Moments of a positive wave function for a quartic-plus-sextic potential in five dimensions

(a) A particle in five dimensions has H = −∇² + V with V = r⁶ + 2r⁴ (ħ²/2m = 1). E₀ is its lowest energy with angular momentum ℓ = 2. Enclose E₀ by the method of Handy and Bessis, with no trial state.
(b) As in (a), with ℓ = 3.

Bounds are rounded outwards (lower ones down, upper ones up). Gaps and percentages come from the rounded numbers as printed.

(a) Writing ψ = r²Yf(r), with Y a spherical harmonic, makes f a radial function in 9 dimensions, with ∇²f = f″ + 8f′/r and weight r⁸.

The lowest eigenfunction f is positive, so μₙ = (r²ⁿ e^(−r⁴/4 − r²/2), f) are moments of a positive measure; set μ₀ = 1. Moving H onto the test function gives Eμₙ = (H(r²ⁿ e^(−r⁴/4 − r²/2)), f), which fixes each next moment.

Eμ₀ = 9μ₀ + 10μ₁ gives μ₁ = (E − 9)/10. Now μ₁ ≥ 0, that is E ≥ 9.

Eμ₁ = −18μ₀ + 13μ₁ + 14μ₂ gives μ₂ = (E² − 22E + 297)/140. By Cauchy–Schwarz, μ₀μ₂ − μ₁² ≥ 0, that is −E² + 8E + 459 ≥ 0. Its real zeros are near −17.8 and 25.794. It is negative for E ≥ 25.8, so E₀ < 25.8.

Eμ₂ = −44μ₁ + 17μ₂ + 18μ₃ gives μ₃ = (E³ − 39E² + 1287E − 10593)/2520. By Cauchy–Schwarz, μ₁μ₃ − μ₂² ≥ 0, that is −E⁴ + 30E³ + 882E² − 18810E − 63261 ≥ 0. Its real zeros are near −26.5, −2.99, 20.324 and 39.2. It is negative on [9, 20.3], so E₀ > 20.3.

So 20.3 ≤ E₀ ≤ 25.8, a gap of 24% of the height above the bottom of the well. Numerically (uncertified) E₀ ≈ 23.13. On the same scale the lower bounds 9.0 and 20.3 miss it by 61% and 12%, and the upper by 12%.

(b) Writing ψ = r³Yf(r), with Y a spherical harmonic, makes f a radial function in 11 dimensions, with ∇²f = f″ + 10f′/r and weight r¹⁰.

Eμ₀ = 11μ₀ + 12μ₁ gives μ₁ = (E − 11)/12. Now μ₁ ≥ 0, that is E ≥ 11.

Eμ₁ = −22μ₀ + 15μ₁ + 16μ₂ gives μ₂ = (E² − 26E + 429)/192. By Cauchy–Schwarz, μ₀μ₂ − μ₁² ≥ 0, that is −E² + 10E + 803 ≥ 0. Its real zeros are near −23.8 and 33.775. It is negative for E ≥ 33.8, so E₀ < 33.8.

Eμ₂ = −52μ₁ + 19μ₂ + 20μ₃ gives μ₃ = (E³ − 45E² + 1755E − 17303)/3840. By Cauchy–Schwarz, μ₁μ₃ − μ₂² ≥ 0, that is −E⁴ + 36E³ + 1330E² − 34892E − 158873 ≥ 0. Its real zeros are near −32.7, −4.01, 25.763 and 47.0. It is negative on [11, 25.7], so E₀ > 25.7.

So 25.7 ≤ E₀ ≤ 33.8, a gap of 27% of the height above the bottom of the well. Numerically (uncertified) E₀ ≈ 30.30. On the same scale the lower bounds 11.0 and 25.7 miss it by 64% and 15%, and the upper by 12%.